Proving the ground-state spin of a triangle of two-orbital ions with eight electrons as the crystal field varies

The cluster has six orbitals and eight electrons, with model parameters in eV:
- ions A, B and C: orbitals a and b at ε = 0, with b raised by 0.5; U = 4, J = 0.8
Each atom has Σ εᵢnᵢ + U Σ nᵢ↑nᵢ↓, plus Kanamori's (U − 5J/2)nᵢnⱼ − 2J Sᵢ·Sⱼ + J(c†ᵢ↑c†ᵢ↓cⱼ↓cⱼ↑ + h.c.) for each pair of its orbitals. The hopping −t Σσ (c†ᵢσ cⱼσ + h.c.) has t = 0.4 for A(a)–B(a), B(a)–C(a) and A(a)–C(a); t = 0.2 for A(b)–B(b), B(b)–C(b) and A(b)–C(b).

Let H(λ) be this Hamiltonian with λ eV added to the levels of A(a), B(a) and C(a). E(S) is the finite model's lowest energy with eight electrons and total spin S. Which spin is lowest at each point of 0.5 ≤ λ ≤ 4?

Lower bounds are rounded down (after a tiny safety margin that can shift even round values), intervals where the spin is proved are rounded inwards, and those that contain a crossing outwards. Percentages come from the printed intervals.

Values on a grid prove nothing in between, but each E is a minimum of functions linear in λ, and so is concave. It therefore lies above the chord through any two lower bounds, between their points, and below the straight line ⟨H(λ)⟩ of any one trial state, whose slope is that state's occupation of the raised orbitals. The lower bounds below come from verified Cholesky factorizations (the numbers of multiplets are 105 for S = 0, 105 for S = 1 and 15 for S = 2; 0.2 s in all), and the lines from the lowest state at each point, rounded upwards.

λ | E(0) ≥ | line above E(0) | E(1) ≥ | line above E(1) | E(2) ≥ | line above E(2)
0.5 | 21.1208 | 18.9119 + 4.4182λ | 20.9602 | 18.9599 + 4.0008λ | 20.7107 | 18.7108 + 4.0001λ
0.88 | 22.2964 | 19.651 + 3.0063λ | 22.2588 | 19.6077 + 3.0127λ | 22.2307 | 18.7108 + 4.0001λ
1 | 22.6571 | 19.6522 + 3.005λ | 22.6201 | 19.6103 + 3.01λ | 22.7107 | 18.7108 + 4.0001λ
2 | 25.6600 | 19.6564 + 3.0019λ | 25.6258 | 19.6191 + 3.0034λ | 25.8999 | 19.9001 + 3.0001λ
2.14 | 26.0697 | 21.6327 + 2.0735λ | 26.0462 | 19.6198 + 3.0031λ | 26.3199 | 19.9001 + 3.0001λ
2.2 | 26.1940 | 21.6415 + 2.0694λ | 26.2264 | 19.6201 + 3.0029λ | 26.4999 | 19.9001 + 3.0001λ
4 | 29.8626 | 21.7786 + 2.0211λ | 30.5138 | 22.4216 + 2.0231λ | 31.8999 | 19.9001 + 3.0001λ

The lines above E(0) from λ = 2.2 and 4 meet at λ ≈ 2.83851, at a height of 27.5155. The nearest rival chord, under E(1), is at 27.7473 there and clears both ends too, so S = 0 on that whole interval. Between λ = 0.88 and 1, the chord under E(1) minus the line 18.7108 + 4.0001λ above E(2) goes from 0.027912 to −0.0908, which gives S = 2 from 0.88 up to 0.90821. Between λ = 1 and 0.88, the chord under E(2) minus the line 19.6103 + 3.01λ above E(1) goes from 0.0904 to −0.0284, which gives S = 1 from 1 down to 0.909. Between λ = 2.2 and 2.14, the chord under E(1) minus the line 21.6415 + 2.0694λ above E(0) goes from 0.03222 to −0.023816, which gives S = 0 from 2.2 down to 2.16551. The points were chosen one at a time, each near the middle of a long stretch that was still open. Using every interval's chords and the lines from its two ends, they decide this much:

point added | proved | share of the range left open
0.5 and 4 | S = 2 on (0.5, 0.69); S = 0 on (3.09, 4) | 69%
2 | S = 2 on (0.5, 0.78); S = 1 on (1.4, 2.03); S = 0 on (2.47, 4) | 30%
1 | S = 2 on (0.5, 0.86); S = 1 on (0.91, 2.03); S = 0 on (2.47, 4) | 14%
2.2 | S = 2 on (0.5, 0.86); S = 1 on (0.91, 2.1); S = 0 on (2.17, 4) | 3.4%
2.14 | S = 2 on (0.5, 0.866); S = 1 on (0.909, 2.165); S = 0 on (2.166, 4) | 1.3%
0.88 | S = 2 on (0.5, 0.90821); S = 1 on (0.90854, 2.16512); S = 0 on (2.16551, 4) | 0.021%

The quintet and the triplet cross somewhere in 0.90821 ≤ λ ≤ 0.90854. At λ = 0.88 their lines' slopes are 4.0001 and 3.0127, so raising λ favours the triplet. The triplet and the singlet cross somewhere in 2.16512 ≤ λ ≤ 2.16551. At λ = 2.14 their lines' slopes are 3.0031 and 2.0735, so raising λ favours the singlet.